Bose–Hubbard model on the triangular lattice at fixed chemical potential: moment bootstrap

Each site of the infinite triangular lattice holds any number of bosons, n = b†b. A site has 6 neighbours.
H = −Σ_⟨ij⟩ (b_i†b_j + h.c.) + 15 Σ n_i(n_i − 1) − 29 Σ n_i.
Bound e, the lowest energy per site over all particle numbers.

Bounds and proved ranges are rounded outwards (lower ends down, upper ends up). Gaps come from the rounded bounds.

For a first lower bound, dropping (b_i − b_j)†(b_i − b_j) ≥ 0 from every bond leaves 15n(n − 1) − 35n on each site. For n = 0, 1, 2, … this convex function starts 0, −35, −40, −15, 40, so e ≥ −40.

Trial states give the upper bounds −32.79 from a mean-field product with ⟨n⟩ = 1.55 and |⟨b⟩| = 0.97; −32.88 from a product of clusters of 4 sites.

The bootstrap works with the moments of a large periodic lattice's ground state, which stays a ground state when averaged over the space group, complex conjugation and the global phase. Let 1 be a neighbour of site 0, and average over the choices. Then
e = −29⟨n⟩ + 15⟨b†²b²⟩ − 6⟨b₀†b₁⟩.
Minimizing this under constraints that the ground state obeys gives a lower bound. For any operators O, the matrix ⟨O†O′⟩ is positive (positivity), and ⟨[H, O]⟩ = 0 (stationarity). As no O can lower the energy, the matrix G(O, O′) = ½⟨O†[H, O′] + O′†[H, O]⟩ is positive too (stability). For example,
G(b, b) = 29⟨n⟩ − 30⟨b†²b²⟩ + 6⟨b₀†b₁⟩
G(b†, b†) = −29 + 31⟨n⟩ + 30⟨b†²b²⟩ − 6⟨b₀†b₁⟩
G(n, n) = 6⟨b₀†b₁⟩
G(b², b²) = 28⟨b†²b²⟩ − 60⟨b†³b³⟩ + 12⟨b₀†²b₀b₁⟩
G(b†b², b†b²) = −⟨b†²b²⟩ − 61⟨b†³b³⟩ − 30⟨b†⁴b⁴⟩ + 12⟨b₀†²b₀b₁⟩ + 6⟨b₀†³b₀²b₁⟩
G(b†², b†²) = −56 + 248⟨n⟩ + 332⟨b†²b²⟩ + 60⟨b†³b³⟩ − 24⟨b₀†b₁⟩ − 12⟨b₀†²b₀b₁⟩
G(b, b†b²) = −⟨b†²b²⟩ − 30⟨b†³b³⟩ + 6⟨b₀†²b₀b₁⟩

The first rung is positivity for the operators 1, b₀², b₀³, and b, b† and n on site 0 and its 6 neighbours. Later rungs add stationarity and stability, which grow with the moments in use, and these groups of operators with their adjoints (not counting any that the first rung has):
hops (12 operators): b_i†b_j, n_j on bonds at site 0
far (24 operators): b within two steps
cubics (62 operators): b_i, n_i b_i, n_i b_j, b_i†b_j² on the hops' bonds
pairs (25 operators): b_i², b_i b_j there
quartics (37 operators): b_i†²b_i², b_i†²b_i b_j, n_i n_j there
integers: ⟨O†(n₀ − m)(n₀ − m − 1)O′⟩ is positive, for m = 0…3 and O of degree 2 or less
Each dual certificate is checked in interval arithmetic. Its residual is controlled by a priori bounds ⟨b†ᵏbᵏ⟩ ≤ 2.2, 2.6, 1.9, 0.72, … for k = 1, 2, …, which follow from G(bᵏ, bᵏ) ≥ 0.

Each row keeps the earlier constraints. Where there was a choice, the first column shows the gap that each candidate would leave, and the best was taken. Gaps to −32.88 are relative to the size of the best trial state's hopping energy, which is 5.72.
gap if added | added | moments | largest matrix | e ≥ | gap | seconds (other candidates excluded)
– | first rung | 9 | 8 | −41.67 | 154% | 0.03
– | stationarity and stability | 14 | 8 | −41.67 | 154% | 0.03
hops 36%, far 154%, cubics 55%, pairs 154%, quartics 72%, integers 124% | hops | 61 | 20 | −34.92 | 36% | 0.07
far 36%, cubics 32%, pairs 34%, quartics 17%, integers 36%* | quartics | 168 | 57 | −33.86 | 17% | 0.2
far 17%, cubics 16%, pairs 17%, integers 14% | integers | 168 | 57 | −33.70 | 14% | 0.3
far 14%, cubics 13%, pairs 14% | cubics | 406 | 57 | −33.65 | 13% | 1
far 12%, pairs 13% | far | 527 | 57 | −33.55 | 12% | 2
– | pairs | 527 | 57 | −33.54 | 12% | 3
The last rung has 51 stationarity equations. Its gap is 34% without stability, 32%* without quartics, 17% without hops, 15% without integers, 14% without cubics, 13% without far and still 12% without stationarity or without pairs. An asterisk means that the solver stalled short of the optimum, and the entry is the best that was certified with those constraints or some of them.

Some optimal moments of the first and last rungs follow. They are uncertified, and quantities at an optimum use their unrounded values. Extremizing a moment on the last rung, with the energy held below the best trial state's, proves a range for it. A dash marks a first-rung moment that isn't in e.
moment | first rung | last rung | proved range
⟨n⟩ | 1.67 | 1.58 | 1.37 to 1.75
⟨b†²b²⟩ | 1.11 | 1.24 | 0.79 to 1.59
⟨b₀†b₁⟩ | 1.67 | 1.03 | 0.80 to 1.13
⟨n₀n₁⟩ | – | 2.45 | 1.83 to 3.03
⟨b†³b³⟩ | – | 0.18 | 0.06 to 0.30
At the last optimum, G(b, b†b²)² ≤ G(b, b) G(b†b², b†b²) reads 0.482² ≤ 15.0 × 2.69. The density is strictly between 1 and 2, which excludes a Mott insulator of integer filling. In all, −33.54 ≤ e ≤ −32.88. Fitted to the last rung's moments, the operator A ≈ b₀ + 2.52n₀b₀ − 0.81 Σ_j b_j + 0.32n₀ Σ_j b_j − 0.27 Σ_j n_j b_j has ⟨A†A⟩ = 0.013 before rounding, against 1.6 for its first term alone, so its square is a nearly tight constraint.

With stationarity, stability, hops, quartics and integers added, at other chemical potentials:
coefficient of Σ n | e ≥ | trial state's e | ⟨n⟩
−14 | −14.86 | −14.38 | 0.92 to 1.15
−43/2 | −23.09 | −22.48 | 1.02 to 1.47
−73/2 | −46.83 | −45.67 | 1.60 to 2.07
−44 | −61.57 | −60.35 | 1.82 to 2.30